He⁺ in an anisotropic trap: a lower bound from the local energy, built term by term

An electron moves at distance r from a charge 2 fixed at the origin, and at distance ρ from the z axis. A harmonic trap centred on the origin has frequency 5 along z and 15 across. E is the ground-state energy. In atomic units
  H = −∇²/2 + V, with V = −2/r + 225ρ²/2 + 25z²/2.
A large variational calculation gives E ≈ 9.4970 (computed). The task is to prove a lower bound without a basis set.

The configurations are 0 ≤ ρ ≤ r, and V = −2/r + 25r²/2 + 100ρ². The lowest state is unique and has no nodes, so it is a function of r and ρ. With Δ = ∇²,
  |∇r|² = 1, |∇ρ|² = 1, ∇r·∇ρ = ρ/r, Δr = 2/r, Δρ = 1/ρ.

The local energy of φ = exp(−S) is
  W = Hφ/φ = V + ΔS/2 − |∇S|²/2.
For any state ψ of this form, integration by parts gives ⟨ψ|H − W|ψ⟩ = ∫|∇ψ − ψ∇φ/φ|²/2 ≥ 0, so E ≥ inf W (Barta's inequality). Here S must be finite inside the region. It may have cusps, but no kink across a surface, which would add a delta function to W. W is concave in the coefficients of S, so optimizing them is a convex problem with one constraint for each configuration, and only a few constraints are active. Adding a multiple of f to S changes W at the rate Δf/2 − ∇S·∇f. It can raise the best bound by at most its coefficient times the sum of these rates, weighted by the active constraints' Lagrange multipliers. Limits are for ε → 0⁺. Where W diverges, the constraint is that its leading coefficient is not negative, and the rates are those of that coefficient. The rates use the printed coefficients. Multipliers and optimized values are only computed. The multipliers add up to 1, apart from those where W diverges, and negligible ones are left out. “Proved” means that W ≥ the bound, with its denominators cleared, was verified rigorously for all configurations by Bernstein subdivision. Proved bounds are rounded down, and the gaps and their percentages come from the bounds and E as printed.

Start with S = αr, for which
  W = (α − 2)/r − α²/2 + 25r²/2 + 100ρ².
With α = 3, E ≥ −0.2 is proved, which leaves a gap of 9.7 to the computed E.
At the optimum, the active constraint is:
  (1) r = 0.34, ρ = 0 (along the axis): W = −α²/2 + 50α/17 − 15087/3400, multiplier 1
Constraint (1) lies on ρ = 0, where
  W = (α − 2)/r − α²/2 + 25r²/2.

Each new term comes from a scan of simple ones, with constants sized from the variational wave function. Every candidate in turn is added, with all the coefficients roughly optimized, and one is picked by how much of the gap it closes, with a penalty for a long Δf. The other candidates shown are sampled afterwards, favouring those that gain, but leaving out any that beat it or nearly tie. Pairs of the candidates shown are tried too, though some may be skipped. A pair is kept only if it looks clearly better than those tried that include the term picked and have no tiny coefficient. The search also tries dropping a term that it added earlier, or changing any constant in it. These tries are reported only when they are adopted.

Round 1. About 90 candidates are tried for a term βf, including these:
  f = ρ⁴/(0.1 + r)⁴, Δf = 16ρ²/(0.1 + r)⁴ − 40ρ⁴/(r(0.1 + r)⁵) + 20ρ⁴/(0.1 + r)⁶.
  f = rρ²/(0.1 + r), Δf = 4r/(0.1 + r) + 6ρ²/(r(0.1 + r)) − 8ρ²/(0.1 + r)² + 2rρ²/(0.1 + r)³.
  f = r/(0.2 + ρ²), Δf = 2/(r(0.2 + ρ²)) − 4r/(0.2 + ρ²)² − 4ρ²/(r(0.2 + ρ²)²) + 8rρ²/(0.2 + ρ²)³.
  f = ρ²/(0.3 + r²), Δf = 4/(0.3 + r²) − 14ρ²/(0.3 + r²)² + 8r²ρ²/(0.3 + r²)³.
  f = ρ², Δf = 4.
  f = r²/(0.1 + r²), Δf = 6/(0.1 + r²) − 14r²/(0.1 + r²)² + 8r⁴/(0.1 + r²)³.
With all the coefficients optimized again:
  f | rate at (1) | best β | bound
  ρ⁴/(0.1 + r)⁴ | 0 | no gain (meaning under about 1% of what is left to gain)
  rρ²/(0.1 + r) | 1.5 | 5.8 | 7.9
  r/(0.2 + ρ²) | −17 | −0.57 | 6.5
  ρ²/(0.3 + r²) | 4.8 | 1.1 | 4.6
  ρ² | 2 | 3.4 | 6.7
  r²/(0.1 + r²) | −2.5 | −0.51 | 0.8
Keep rρ²/(0.1 + r), so that S = αr + βrρ²/(0.1 + r).
With β = 6 and α = 2.54, E ≥ 7.85 is proved, which leaves a gap of 1.6.
At the optimum, the active constraints are:
  (1) r = 0.306, ρ = 0.306 (perpendicular to the axis): multiplier 0.57
  (2) r = 0.175, ρ = 0 (along the axis): W = −α²/2 + 40α/7 + 14β/11 − 9897/896, multiplier 0.43
Constraint (1) lies on r = ρ, where
  W = (α − 2)/ρ + 225ρ²/2 + 5βρ/(0.1 + ρ) − 4βρ²/(0.1 + ρ)² + βρ³/(0.1 + ρ)³ − (α + 3βρ²/(0.1 + ρ) − βρ³/(0.1 + ρ)²)²/2.

Round 2. About 90 candidates are tried for a term γf, including these:
  f = ρ²/(0.05 + ρ²), Δf = −80(20ρ² − 1)/(1 + 20ρ²)³.
  f = (r² − ρ²)²/r², Δf = −2 + 16ρ²/r² − 14ρ⁴/r⁴.
  f = ρ²/(0.02 + ρ²), Δf = 4/(0.02 + ρ²) − 12ρ²/(0.02 + ρ²)² + 8ρ⁴/(0.02 + ρ²)³.
  f = r², Δf = 6.
With all the coefficients optimized again:
  f | rates at (1), (2) | weighted sum | best γ | bound
  ρ²/(0.05 + ρ²) | −9.9, 40 | 12 | 0.019 | 8.00
  (r² − ρ²)²/r² | 0, −1.9 | −0.82 | −0.23 | 8.03
  ρ²/(0.02 + ρ²) | −7.4, 100 | 39 | 0.012 | 8.06
  r² | −0.46, 2.1 | 0.64 | 1.8 | 8.87
Keep r², so that S = αr + βrρ²/(0.1 + r) + γr².
With γ = 1.8, β = 4.75 and α = 2.18, E ≥ 8.84 is proved, which leaves a gap of 0.66.
At the optimum, the active constraints are:
  (1) r = 0.133, ρ = 0 (along the axis): multiplier 0.37
  (2) r = 0.42, ρ = 0 (along the axis): multiplier 0.32
  (3) r = 0.405, ρ = 0.405 (perpendicular to the axis): multiplier 0.31

Round 3. Try other constants in the term rρ²/(0.1 + r), written as rρ²/(k + r):
  k = 0.02: 8.79
  k = 0.05: 8.98
  k = 0.3: 7.41
  k = 0.5: 6.15
Keep k = 0.05, so that S = αr + βrρ²/(0.05 + r) + γr².
With γ = 1.7, β = 4.3 and α = 2.11, E ≥ 8.96 is proved, which leaves a gap of 0.54.
At the optimum, the active constraints are:
  (1) r = 0.293, ρ = 0.293 (perpendicular to the axis): multiplier 0.63
  (2) r = 0.49, ρ = 0 (along the axis): multiplier 0.26
  (3) r = 0.057, ρ = 0 (along the axis): multiplier 0.11

Round 4. About 90 candidates are tried for a term δf, including these:
  f = (r² − ρ²)/(0.1 + r)², Δf = 2/(0.1 + r)² − 12r/(0.1 + r)³ + 12ρ²/(r(0.1 + r)³) + 6r²/(0.1 + r)⁴ − 6ρ²/(0.1 + r)⁴.
  f = ρ³/(0.1 + r)², Δf = 9ρ/(0.1 + r)² − 16ρ³/(r(0.1 + r)³) + 6ρ³/(0.1 + r)⁴.
  f = ρ³/r², Δf = 9ρ/r² − 10ρ³/r⁴.
  f = (r² − ρ²)/(0.3 + r)², Δf = 2/(0.3 + r)² − 12r/(0.3 + r)³ + 12ρ²/(r(0.3 + r)³) + 6r²/(0.3 + r)⁴ − 6ρ²/(0.3 + r)⁴.
  f = r/(0.2 + ρ²).
  f = ρ⁶/r⁵, Δf = 36ρ⁴/r⁵ − 40ρ⁶/r⁷.
  f = rρ²/(1 + r), Δf = 4r/(1 + r) + 6ρ²/(r(1 + r)) − 8ρ²/(1 + r)² + 2rρ²/(1 + r)³.
With all the coefficients optimized again:
  f | rates at (1), (2), (3) | weighted sum | best δ | bound
  (r² − ρ²)/(0.1 + r)² | 6.5, −7.3, −39 | −2.1 | −0.0061 | 8.98
  ρ³/(0.1 + r)² | −4.2, 0, 0 | −2.6 | −0.077 | 9.13
  ρ³/r² | −7.1, 0, 0 | −4.5 | −0.032 | 9.05
  (r² − ρ²)/(0.3 + r)² | 2.8, −4.8, −0.80 | 0.43 | no gain
  r/(0.2 + ρ²) | −5.7, −33, 73 | −4.1 | −0.031 | 9.06
  ρ⁶/r⁵ | −12, 0, 0 | −7.6 | −0.013 | 9.04
  rρ²/(1 + r) | −0.058, 0.66, 0.11 | 0.15 | 1.3 | 9.09
Some of their pairs, including the one that looked best, as δf + ηg:
  f | g | best δ, η | bound
  (r² − ρ²)/(0.1 + r)² | (r² − ρ²)/(0.3 + r)² | −0.027, 0.094 | 9.03
  ρ³/(0.1 + r)² | ρ³/r² | −0.22, 0.083 | 9.14
  ρ³/(0.1 + r)² | rρ²/(1 + r) | −0.072, 1.0 | 9.17
  (r² − ρ²)/(0.1 + r)² | rρ²/(1 + r) | −0.028, 2.1 | 9.31
Keep (r² − ρ²)/(0.1 + r)² and rρ²/(1 + r), so that S = αr + βrρ²/(0.05 + r) + γr² + δ(r² − ρ²)/(0.1 + r)² + ηrρ²/(1 + r).
With η = 2.14, δ = −0.028, γ = 1.73, β = 3.63 and α = 2.095, E ≥ 9.305 is proved, which leaves a gap of 0.19.
At the optimum, the active constraints are:
  (1) r = 0.312, ρ = 0.312 (perpendicular to the axis): multiplier 0.53
  (2) r = 0.36, ρ = 0 (along the axis): multiplier 0.41
  (3) r = 0.04, ρ = 0.04 (perpendicular to the axis): multiplier 0.04
  (4) r = 0.034, ρ = 0.001 (at 2° to the axis): multiplier 0.02
  (5) r = 1/ε, ρ = 1/ε (far away, perpendicular to the axis): ε²W → −2β² − 4βγ − 4βη − 2γ² − 4γη − 2η² + 225/2, multiplier 0.0044

Round 5. About 80 candidates are tried for a term ζf, including these:
  f = r/(0.2 + ρ²).
  f = ρ³/(1 + r), Δf = 9ρ/(1 + r) − 8ρ³/(r(1 + r)²) + 2ρ³/(1 + r)³.
  f = ln(0.1 + r), Δf = 2/(r(0.1 + r)) − 1/(0.1 + r)².
  f = r²/(0.1 + r²).
  f = ρ⁴/(1 + r)², Δf = 16ρ²/(1 + r)² − 20ρ⁴/(r(1 + r)³) + 6ρ⁴/(1 + r)⁴.
  f = r²/(0.3 + r²), Δf = 6/(0.3 + r²) − 14r²/(0.3 + r²)² + 8r⁴/(0.3 + r²)³.
With all the coefficients optimized again:
  f | rates at (1), (2), (3), (4), (5) | weighted sum | best ζ | bound
  r/(0.2 + ρ²) | −5.3, −21, 110, 130, 0 | −4.4 | −0.030 | 9.383
  ρ³/(1 + r) | −0.31, 0, 0.16, 0.0044, −30 | −0.29 | −0.48 | 9.382
  ln(0.1 + r) | −9.0, −3.5, 140, 180, 0 | 3.0 | 0.034 | 9.371
  r²/(0.1 + r²) | −6.5, −3.1, 27, 27, 0 | −3.1 | −0.027 | 9.365
  ρ⁴/(1 + r)² | −0.027, 0, 0.011, 0.0000075, −30 | −0.15 | −1.2 | 9.409
  r²/(0.3 + r²) | −2.9, −0.97, 9.2, 9.4, 0 | −1.4 | −0.084 | 9.399
Keep ρ⁴/(1 + r)², so that S = αr + βrρ²/(0.05 + r) + γr² + δ(r² − ρ²)/(0.1 + r)² + ηrρ²/(1 + r) + ζρ⁴/(1 + r)².
With ζ = −1.2, η = 3.3, δ = −0.031, γ = 1.74, β = 3.327 and α = 2.116, E ≥ 9.407 is proved, which leaves a gap of 0.090.
At the optimum, the active constraints are:
  (1) r = 0.372, ρ = 0.319 (at 59° to the axis): multiplier 0.55
  (2) r = 0.29, ρ = 0 (along the axis): multiplier 0.35
  (3) r = 0.055, ρ = 0.055 (perpendicular to the axis): multiplier 0.1

Round 6. Try other constants in the term rρ²/(0.05 + r), written as rρ²/(k + r):
  k = 0.01: 9.436
  k = 0.02: 9.438
  k = 0.1: 9.326
  k = 0.3: 9.146
Keep k = 0.02, so that S = αr + βrρ²/(0.02 + r) + γr² + δ(r² − ρ²)/(0.1 + r)² + ηrρ²/(1 + r) + ζρ⁴/(1 + r)².
With ζ = −1.2, η = 3.62, δ = −0.02, γ = 1.827, β = 3.03 and α = 2.063, E ≥ 9.436 is proved, which leaves a gap of 0.061.
At the optimum, the active constraints are:
  (1) r = 0.344, ρ = 0.222 (at 40° to the axis): multiplier 0.68
  (2) r = 0.236, ρ = 0.236 (perpendicular to the axis): multiplier 0.29
  (3) r = 0.026, ρ = 0 (along the axis): multiplier 0.03
  (4) r = 1.65/ε, ρ = 1/ε (far away, at 37° to the axis): the coefficient of 1/ε² in W, multiplier 0.0056

Round 7. About 80 candidates are tried for a term κf, including these:
  f = (r² − ρ²)²/(0.3 + r)², Δf = 400(27r + 30r² + 150ρ² − 50r³ + 350rρ²)(r² − ρ²)/(r(3 + 10r)⁴).
  f = (r² − ρ²)/(1 + r)², Δf = 2/(1 + r)² − 12r/(1 + r)³ + 12ρ²/(r(1 + r)³) + 6r²/(1 + r)⁴ − 6ρ²/(1 + r)⁴.
  f = ln(0.1 + r²), Δf = 6/(0.1 + r²) − 4r²/(0.1 + r²)².
  f = ρ⁴/(1 + r)⁴, Δf = 16ρ²/(1 + r)⁴ − 40ρ⁴/(r(1 + r)⁵) + 20ρ⁴/(1 + r)⁶.
  f = (r² − ρ²)²/(1 + r)³, Δf = 6(2r − r² + 5ρ² − r³ + 3rρ²)(r² − ρ²)/(r(1 + r)⁵).
  f = ρ³/r, Δf = 9ρ/r − 6ρ³/r³.
With all the coefficients optimized again:
  f | rates at (1), (2), (3), (4) | weighted sum | best κ | bound
  (r² − ρ²)²/(0.3 + r)² | 0.27, 0, 0.032, 0.57 | 0.19 | 0.16 | 9.454
  (r² − ρ²)/(1 + r)² | −0.38, 0.65, 0.71, 0 | −0.049 | −0.19 | 9.442
  ln(0.1 + r²) | −5.4, 0.38, 29, 0 | −2.7 | −0.018 | 9.471
  ρ⁴/(1 + r)⁴ | 0.050, 0.023, 0, 0 | 0.041 | 0.46 | 9.454
  (r² − ρ²)²/(1 + r)³ | 0.055, 0, 0.0034, 0 | 0.038 | 0.92 | 9.463
  ρ³/r | 0.84, −0.73, 0, −23 | 0.23 | 0.014 | 9.440
Keep ln(0.1 + r²), so that S = αr + βrρ²/(0.02 + r) + γr² + δ(r² − ρ²)/(0.1 + r)² + ηrρ²/(1 + r) + ζρ⁴/(1 + r)² + κ ln(0.1 + r²).
With κ = −0.018, ζ = −1, η = 3.3, δ = −0.013, γ = 1.896, β = 3.132 and α = 2.077, E ≥ 9.47 is proved, which leaves a gap of 0.027.

In all, S = 2.077r + 3.132rρ²/(0.02 + r) + 1.896r² − 0.013(r² − ρ²)/(0.1 + r)² + 3.3rρ²/(1 + r) − ρ⁴/(1 + r)² − 0.018 ln(0.1 + r²)
gives E ≥ 9.47. The gap is 0.28% of the first one. Optimized, all the terms give 9.471, and leaving out one that was added earlier would give:
  without rρ²/(0.02 + r): 7.73
  without r²: 8.63
  without (r² − ρ²)/(0.1 + r)²: 9.351
  without rρ²/(1 + r): 8.99
  without ρ⁴/(1 + r)²: 9.327